Spin-polarized electrons in a Landau level at ν = 1/4 with V₁, V₃ and V₅ repulsion: bounds in the thermodynamic limit

Spin-polarized electrons are restricted to a Landau level of the infinite plane, at filling ν = 1/4. Pairs of relative angular momentum m have the energies V₁ = 1, V₃ = 0.5 and V₅ = 0.25, and the others none. The magnetic length is 1. Bound e, the least energy per particle of a translation-invariant state.

Bounds are rounded outwards (lower ones down, upper ones up). Gaps come from the printed numbers.

Uniform Hartree–Fock has e₀ = 2ν Σ V_m = 7/8. Fourier components b_G of the local filling add Σ b_G² U(G)/(2ν), where U = 4 Σ V_m L_m(G²) exp(−G²/2) = (7 − 15 G² + 8 G⁴ − 2 G⁶ + (5/24) G⁸ − (1/120) G¹⁰) exp(−G²/2). These periodic states (the crystals are triangular), averaged over translations, bound e from above. Each shows its first shells with |b_G| > 0.002, with U at the unrounded G, and r collects the other shells and the rounding.
Stripes of wave number 1.2, G ≈ 1.20, 2.40, 3.60: e₀ + 2·[2·0.225²·(−1.528) + 2·0.159²·(−1.106) + 2·0.075²·(−0.563) + r] ≤ 0.441, with r ≈ −0.0002.
Electron crystal, G ≈ 1.35, 2.33, 2.69: e₀ + 2·[6·0.159²·(−1.507) + 6·0.064²·(−1.125) + 6·0.041²·(−0.925) + r] ≤ 0.344, with r ≈ −0.0003.
Two-electron bubbles, G ≈ 0.95, 1.65, 1.90: e₀ + 2·[6·0.154²·(−0.877) + 6·0.041²·(−1.205) + 6·0.009²·(−1.104) + r] ≤ 0.549, with r ≈ −0.026.
Three-electron bubbles, G ≈ 0.78, 1.35, 1.56: e₀ + 2·[6·0.153²·0.326 + 6·0.037²·(−1.507) + 6·0.005²·(−1.295) + r] ≤ 0.882, with r ≈ −0.03.

The pair projector on m has the Fourier transform 4π L_m(q²) exp(−q²/2), with Laguerre's L_m. A positive-definite interaction costs at least its Hartree energy less its self-energy, which for that projector is ν − (−1)^m per particle. Pairs with even m don't occur, so their energies can be changed freely, and the others can be lowered. So use any pair energies w_m with w_m ≤ V_m for odd m and P(x) = Σ w_m L_m(x) ≥ 0 for x = q² ≥ 0. Then e ≥ −(3/4) Σ_even w_m + (5/4) Σ_odd w_m.
With w₀, …, w₁₂ = 1.5255, 1, 0.7189, 0.4997, 0.3405, 0.1747, 0.1426, 0, 0.0389, 0, −0.017, −0.0003, 0.005, Σ w_m L_m(x) = 4.4285 − 7.2259 x + 8.7847 x²/2! − 7.6496 x³/3! + 4.882 x⁴/4! − 2.7461 x⁵/5! + 2.1432 x⁶/6! − 2.1322 x⁷/7! + 1.6994 x⁸/8! − 0.9135 x⁹/9! + 0.3097 x¹⁰/10! − 0.0597 x¹¹/11! + 0.005 x¹²/12!. An exact root count shows P ≥ 0, with local minima of 0.00015 at q ≈ 1.34, 0.00083 at q ≈ 2.50, 0.0043 at q ≈ 3.30, 0.091 at q ≈ 4.03 and 4229 at q ≈ 6.40. So e ≥ (−3/4)·2.7544 + (5/4)·1.6741 ≥ 0.026.

The table gives the best such bound, with w_m to six places, as more m are used, so its rows are separate certificates that can beat the more coarsely rounded working above. It also describes the dual optimum (uncertified): the rings where P = 0, which carry all its structure factor, and its pairs per particle in each channel, which would be 1/2 without correlations.
m ≤ | e ≥ | gap | first rings, q | pairs, m = 1, 3, … | time
0 | 0.000 | 65% | – | – | 4 ms
2 | 0.000 | 65% | – | – | 60 ms
4 | 0.000 | 65% | – | – | 50 ms
6 | 0.000 | 65% | – | – | 0.3 s
8 | 0.000 | 65% | – | – | 0.3 s
12 | 0.027 | 60% | 1.34, 2.50, 3.30 | 0.03, 0, 0, 3.12 | 0.3 s
20 | 0.052 | 55% | 1.31, 2.25, 2.49 | 0.05, 0, 0, 2.76 | 0.4 s
32 | 0.055 | 54% | 1.31, 2.28, 2.62 | 0.06, 0, 0, 2.73 | 1 s
So 0.055 ≤ e ≤ 0.344, with the lower bound from the row m ≤ 32, whose own certificate isn't printed. Gaps are shares of e₀ − 0.344 = 0.531, and include the trial state's error.

Other fillings, with m ≤ 20:
ν | e ≥ | e ≤ | best state tried
1/6 | 0.000 | 0.050 | electron crystal
1/3 | 0.417 | 0.749 | two-electron bubbles
2/5 | 0.711 | 0.995 | two-electron bubbles
1/2 | 1.156 | 1.423 | two-electron bubbles